Dicke model of 20 qubits

N = 20 qubits with Pauli matrices X, Y, Z couple to an untruncated mode through q = a + a† and y = ΣXᵢ/√N. In units of a's quantum,
H = a†a + ΣZᵢ + 0.2qy.
Enclose the ground energy E over all spin sectors, and ⟨q²⟩.

Bounds and percentage ranges are rounded outwards (lower ends down, upper ends up). Gaps and percentage errors come from the printed numbers.

With |A|² = A†A, a†a = |a − a†|²/4 + q²/4 − 1/2, so the commuting coordinates x = (q, y) have the potential xᵀKx/4, with K = [1, 0.4; 0.4, 0]. The qubits' splitting is Δ = 2. If their total spin were an oscillator (Holstein–Primakoff), the squared frequencies would be the eigenvalues of diag(1, 2)(K + diag(0, 2)), so z² − 5z + 3.68 = 0 and z ≈ 0.897, 4.10. The unrounded roots estimate E as (Σ√z − 3)/2 − 20 ≈ −20.01367355. A product state with ⟨X⟩ = 0, and each mode in its best Gaussian state, gives E ≤ −20.000000. Ritz's method on 1701 permutation-symmetric states about it gives E ≤ −20.013662, a gain of C ≈ 0.0137.

From below, subtract |A|²/4 for one operator A on each mode and each qubit, as if the ground state were a Gaussian in x.
For a: A = (a − a†) + 0.981q + 0.134y. Its commutator leaves (0.981 − 1)/2 = −0.0095.
For a qubit: A = −icY + 1.415(X − y/√20) + (0.19q + 1.408y)/√20. Its own X has the weight 1.415 + (1.408 − 1.415)/20 = 1.41465, so c = 2/1.41465 ≈ 1.41377726 makes the commutator supply Z. In the sum over the group, Σ(X − y/√N)² = N − y² and its cross terms cancel, so the group costs 20(c² + 1.415²)/4 ≤ 20.004956.
Let W's rows be the linear forms in x that end each A. What is left of K is
K + diag(0, 1.415²) − WᵀW = [0.001539, 0.001026; 0.001026, 0.001805].
That is positive semidefinite, with the nonzero pivots 0.0015, 0.0011, so E ≥ −0.0095 − 20.004956 = −20.014456.

With more digits, and with parts of W left out:
restriction | lower bound | gap/C | time
no x in the mode's A (adiabatic) | −20.501 | 36 | 10 ms
W diagonal | −20.218 | 15 | 10 ms
no q in the qubits' A | −20.041 | 2.0 | 10 ms
no y in the mode's A | −20.0205 | 0.50 | 10 ms
no restriction | −20.013667 | 3.6e-4 | 10 ms
The oscillator estimate is too low by 0.047% to 0.085% of C.

Re-optimized squares give H + 0.002q² ≥ −20.011596 and H − 0.002q² ≥ −20.015747. Subtracting E ≤ −20.013662 and dividing shows 1.033 ≤ ⟨q²⟩ ≤ 1.0425 in the ground state, where a's vacuum has 1.

With one thing changed, and C taken afresh in each row:
change | product state's energy (⟨X⟩ = 0) | oscillator estimate | E | gap/C
mode–qubit couplings × 0.25 | −20.0000000 | −20.0008346 | [−20.0008353, −20.0008345] | 9.6e-4
× 0.5 | −20.0000000 | −20.0033539 | [−20.0033540, −20.0033532] | 2.4e-4
× 0.75 | −20.0000000 | −20.0076056 | [−20.0076038, −20.0076021] | 2.2e-4
× 1.5 | −20.000000 | −20.031825 | [−20.031785, −20.031757] | 8.8e-4
× 2 | −20.00000 | −20.05965 | [−20.05949, −20.05937] | 0.0020
each N × 4 | −80.0000000 | −80.0136736 | [−80.0136726, −80.0136706] | 1.5e-4
each N × 20 | −400.0000000 | −400.0136736 | [−400.0136745, −400.0136729] | 1.2e-4